Particular solutions in a notched hexagon

The vertices are A(0, 0), B(2, 1), C(3, 0), D(3, 2), E(2, 3) and F(0, 1), anticlockwise. Enclose the lowest eigenvalues of the continuum −∇² with hard walls.

Bounds are rounded outwards (lower ones down, upper ones up), and the relative error ε is rounded up.

In polar coordinates about a corner, with θ = 0 on the next side and continuous across the polygon, write [ν] = J_ν(2.35r) sin νθ. If ν is a multiple of 180°/angle, this vanishes on both adjacent sides. The sum u of the terms below solves −∇²u = 2.35²u exactly, and is fitted to be small on the walls. Every fit starts from an accurate finite-element estimate of the level.

corner | angle | terms | r, θ at (2, 1.8) | value there
A | 63.43° | 0.76[2.838] | 2.691, 15.4° | −0.0224
B | 251.57° | 1.33[0.716] − 0.56[1.431] − 1.31[2.147] + 0.21[2.862] + 1.18[3.578] + 0.13[4.293] | 0.8000, 135.0° | 1.2544
C | 45° | −0.39[4] | 2.059, 29.1° | −0.1333
D | 135° | 1.09[4/3] + 0.59[8/3] − 1.94[4] | 1.020, 56.3° | 0.7337
E | 90° | 2.13[2] + 0.16[4] | 1.200, 45.0° | 1.0203
F | 135° | −0.31[4/3] + 1.53[8/3] − 3.87[4] | 2.154, 111.8° | −1.8546

side | u at its midpoint, corner by corner | proved bound on its size along the side
AB | 0.1235 + 0.0342 − 0.4027 + 0.2535 = 0.0085 | 0.014
BC | −0.0304 − 0.5445 − 0.5149 + 1.0889 = −0.0009 | 0.0098
CD | 0.082 − 0.370 − 0.112 + 0.380 = −0.020 | 0.022
DE | −0.1582 + 0.6546 − 0.0993 − 0.3968 = 0.0003 | 0.0097
EF | 0.2010 − 0.2492 + 0.0430 = −0.0052 | 0.0095
FA | 0.0663 + 0.0285 + 0.0061 − 0.1043 = −0.0034 | 0.013

On the disc of radius 0.8 about (2, 1.8), the angular mean of u is 0.9981 J₀(2.35r), whose square integrates to 0.9981²π×0.8²(J₀² + J₁²), with J₀ = 0.2934 and J₁ = 0.5816 at the rim. So ‖u‖ ≥ 0.921. Then ε = (wall maximum)√area/‖u‖ ≤ 0.022√5/0.921 ≤ 0.054, and Moler–Payne puts a level between 2.35²/(1 ± ε), in [5.23, 5.84]. It is λ₁, since finite elements prove λ₂ ≥ 9.62. Longer sums, with the wavenumber refitted, give:

terms | relative error ε | lower | upper | time
24 | 0.0066 | 5.474 | 5.548 | 0.3 s
32 | 0.00037 | 5.5092 | 5.5134 | 0.3 s
40 | 2.7×10⁻⁵ | 5.51116 | 5.51146 | 0.4 s
48 | 8.5×10⁻⁶ | 5.511262 | 5.511357 | 0.5 s

With one corner left out and all 40 terms placed at the others, ε is 0.56 without B (ν = 0.716), 0.030 without D (ν = 4/3), 0.0056 without F (ν = 4/3), 5.1×10⁻⁵ without A (ν = 2.838), 4.9×10⁻⁵ without E (ν = 2) and 4.2×10⁻⁵ without C (ν = 4).

Higher levels are enclosed in the same way, and numbered by finite-element bounds on their neighbours.

level | the one before ≤ | the next ≥ | ε, 48 terms | enclosure
2 | 5.52 | 13.7 | 7.3×10⁻⁶ | 9.70491 to 9.70507
3 | 9.71 | 15.3 | 1.2×10⁻⁵ | 13.88577 to 13.88611
4 | 13.9 | 21.3 | 2.6×10⁻⁵ | 15.53715 to 15.53797